Weighted clusters for the spin-1/2 ring-exchange model on a planar tiling (3³; 3⁶; 3⁸), J = (0.3, 1, 0.2), K = −0.2

Spins 1/2 sit on an infinite planar tiling with the polygons (3³; 3⁶; 3⁸) around its vertices. Its 2D cell has six sites (A1 to A3, B, C1, C2), and A2(1,−1) is A2 shifted by (1,−1) cells. Each cell's 18 bonds form three symmetry classes:
class 1, J₁ = 0.3: A1–A2, A1–A2(1,−1), A1–A3, A1–A3(0,−1), A2–A3, A2–A3(−1,0) (making a connected net)
class 2, J₂ = 1: A1–C1(0,−1), A1–C2, A2–C1(−1,0), A2–C2, A3–C1, A3–C2 (making a connected net)
class 3, J₃ = 0.2: A1–B, A1–B(1,0), A2–B, A2–B(0,1), A3–B(1,0), A3–B(0,1) (making a connected net)
H = Σ J Sᵢ·Sⱼ + K Σ R counts each bond once, with K = −0.2 and ħ = 1. Each cell has a term R on the rings A1–B–A2–C2, A1–B–A3(0,−1)–C1(0,−1), A1–B(1,0)–A2(1,−1)–C1(0,−1), A1–B(1,0)–A3–C2, A2–B–A3(−1,0)–C1(−1,0) and A2–B(0,1)–A3–C2. It is the cyclic permutation of the four spins plus its inverse. Bound the ground-state energy per site, e.

Bounds are rounded outwards (lower ones down, upper ones up), and a tiny safety margin can shift even round values. Gaps and percentages come from the printed numbers.

Let c₁, c₂, c₃ be the means of ⟨S·S⟩ over each class and r that of ⟨R⟩ over the rings. Then e = 0.3 c₁ + c₂ + 0.2 c₃ − 0.2 r. One bond has S·S = −3/4, 1/4 at total spin 0, 1, with levels −0.225, 0.075 in class 1; −0.75, 0.25 in class 2; −0.15, 0.05 in class 3. R lies between −2 and 2. Term by term, e ≥ −0.225 − 0.75 − 0.15 − 0.4 = −1.5250.

Any state bounds e from above. These repeat a unit along the given cell vectors, perhaps with commuting or disjoint gates on top, so that interval arithmetic can evaluate them on the infinite lattice.
optimized unit | repeated by | e ≤
six unentangled spins | (1,0) (0,1) | −0.225 + 10⁻⁶
one 12-site cluster | (1,0) (1,−2) | −0.4029
one 12-site cluster joined by two 4-site gates | (1,0) (1,−2) | −0.4433

For Anderson's cluster bound, spread one cell's total couplings, 1.8 for c₁, 6 for c₂, 1.2 for c₃ and −1.2 for r, over the matching terms in a cluster, to make an operator W. Averaged over its symmetry copies, ⟨W⟩ = 6e in the ground state, so e ≥ λ/6 for its lowest eigenvalue λ. The weights can be tuned, and other terms added with weights that cancel over equivalent places, since neither changes that average. These are six of 46 clusters tried with tuned weights, each the best trade-off of bound and simplicity in its size range, except V, picked as a weaker contrast:
I, C1 with its three neighbours and two further sites: C1, A1(0,1), A3, A2(1,0), B(0,1), B(1,1)
II, a triangle with four of its ten neighbours and one further site: A1, A2, C2, A3, B, C1, B(1,0), B(0,1)
III, A1 with its eight neighbours and two further sites: A1, C2, C1(0,−1), B, B(1,0), A2, A3, A3(0,−1), A2(1,−1), B(0,1), B(1,−1)
IV, a triangle with ten of its twelve neighbours: A1, A2, B, C2, A3, A3(−1,0), A3(0,−1), C1(−1,0), C1(0,−1), A1(−1,1), A2(1,−1), B(1,0), B(0,1)
V, B with its six neighbours and six further sites: B, A1, A2, A1(−1,0), A2(0,−1), A3(−1,0), A3(0,−1), C2, C1(−1,0), C1(0,−1), C2(−1,0), C2(0,−1), C1(−1,−1)
VI, a class-1 bond with ten of its eleven neighbours and two further sites: A1, A2, A3, B, A3(−1,0), A3(0,−1), C1(−1,0), C1(0,−1), A1(−1,1), A2(1,−1), B(1,0), B(0,1), A1(0,1), A2(1,0)

The table has certified lower bounds on e, with the number of free weights in brackets. The gap is from a row's best bound to the best trial state's energy, relative to 0.3933, that state's depth below the infinite-temperature energy −0.05.
cluster | sites | bonds by class | equal weights | tuned weights | added pair terms | added four-site terms | gap | seconds
I | 6 | 3+3+4 | −0.7520 | −0.6597 (3) | none free | −0.6538 (9) | 54% | <0.1
II | 8 | 3+4+6 | −0.6264 | −0.5804 (6) | −0.5758 (10) | −0.5533 (48) | 28% | 0.3
III | 11 | 6+6+10 | −0.6216 | −0.5505 (5) | −0.5470 (8) | −0.5387 (43) | 24% | 3
IV | 13 | 9+9+10 | −0.5980 | −0.5412 (15) | −0.5383 (28) | not run | 24% | 4
V | 13 | 6+12+6 | −0.5757 | none free | none free | none free | 34% | 0.3
VI | 14 | 12+6+12 | −0.7032 | −0.6007 (14) | −0.5911 (33) | not run | 38% | 6
On IV, tuned weights close 37% of the gap from −0.5980 and added pair terms 1.9%. The 13 sites of IV beat the 14 of VI by 0.0528.

Number the sites of III from 1 to 11. Each row's terms share its weight evenly.
for | terms | equal weight | mean in a ground state of that W | tuned weight
c₁ | 1–6, 1–7, 1–8, 1–9 | 1.2 | 0.097 | 1.29
c₁ | 6–7, 8–9 | 0.6 | 0.192 | 0.51
c₂ | 1–2, 1–3 | 2 | −0.249 | 4.88
c₂ | 2–6, 2–7, 3–8, 3–9 | 4 | −0.433 | 1.12
c₃ | 1–4, 1–5 | 0.24 | −0.370 | 2.47
c₃ | 4–6, 4–8, 5–7, 5–9 | 0.48 | −0.234 | −0.93
c₃ | 6–10, 7–10, 8–11, 9–11 | 0.48 | −0.446 | −0.34
r | 1–4–6–2, 1–4–8–3, 1–5–7–2, 1–5–9–3 | −0.8 | 0.856 | −1.04
r | 6–10–7–2, 9–11–8–3 | −0.4 | 1.579 | −0.16
Equal weights let c₂ be −0.433 on 2–6 but −0.249 on the equivalent 1–2. Tuning gives these two terms the weights 0.28 and 2.4, and both means become −0.355 in a mixture of the tuned W's lowest states. For total Sᶻ = 1/2, 3/2, 5/2, 7/2, 9/2, W's lowest levels are −3.3030, −3.3009, −3.3002, −3.0569, −2.8685, and no other sector goes below the least of them. With these rounded weights, interval Cholesky factorization proves W ≥ −3.3030, so e ≥ −0.5505.

That optimum still tells apart operators that the lattice makes equivalent. Added terms equalize the set below, the best of up to four tried, using one of the three further free weights.
added terms | mean beforehand | weight
S·S on 2–4, 2–5, 3–4, 3–5 | 0.157 | 0.808
S·S on 2–10, 3–11 | 0.098 | −0.808
The nine earlier weights are now 1.632, 0.168, 5.149, 0.851, 2.749, −0.954, −0.595, −1.065, −0.135. With this rounding, W ≥ −3.2825, so e ≥ −0.5471, a gain of 0.0034. The table's −0.5470 comes from a separate certificate, with all eight free weights tuned to seven decimals.

The best lower bound is the table's entry for IV with added pair terms, whose certificate isn't printed. So −0.5383 ≤ e ≤ −0.4433, which is 0.2183 to 0.3133 below the unentangled state's −0.225. Diagonalizing 18 sites with periods (1,1) (1,−2) gives an uncertified −0.5096.
uncertified mean | optimum of cluster IV | best trial state | difference × coefficient in e
c₁ | 0.1179 | 0.0835 | −0.0103
c₂ | −0.3511 | −0.3294 | 0.0217
c₃ | −0.2828 | −0.1962 | 0.0173
r | 0.8302 | 0.4985 | 0.0663
The last column adds up to 0.0950, which is cluster IV's gap.

Retuning cluster IV, without added terms, at other values of K gives these bounds, beside its uncertified means:
K | e ≥ | c₁ | c₂ | c₃ | r
−0.8 | −1.2251 | 0.25 | 0.25 | 0.25 | 2.00
−0.6 | −0.8967 | 0.10 | −0.32 | −0.27 | 0.93
−0.4 | −0.7143 | 0.11 | −0.33 | −0.27 | 0.89
0 | −0.3920 | 0.18 | −0.39 | −0.31 | 0.48
0.2 | −0.5185 | 0.02 | −0.31 | −0.03 | −1.07
0.6 | −0.9833 | −0.03 | −0.24 | −0.05 | −1.21
Used as a trial state at another K, the original ground state has energy e + (r)(K + 0.2), which can't be below that row's bound. Since e ≤ −0.4433, K = 0 gives r ≥ (−0.3920 + 0.4433)/0.2 ≥ 0.256 and K = −0.6 gives r ≤ (−0.8967 + 0.4433)/(−0.4) ≤ 1.134.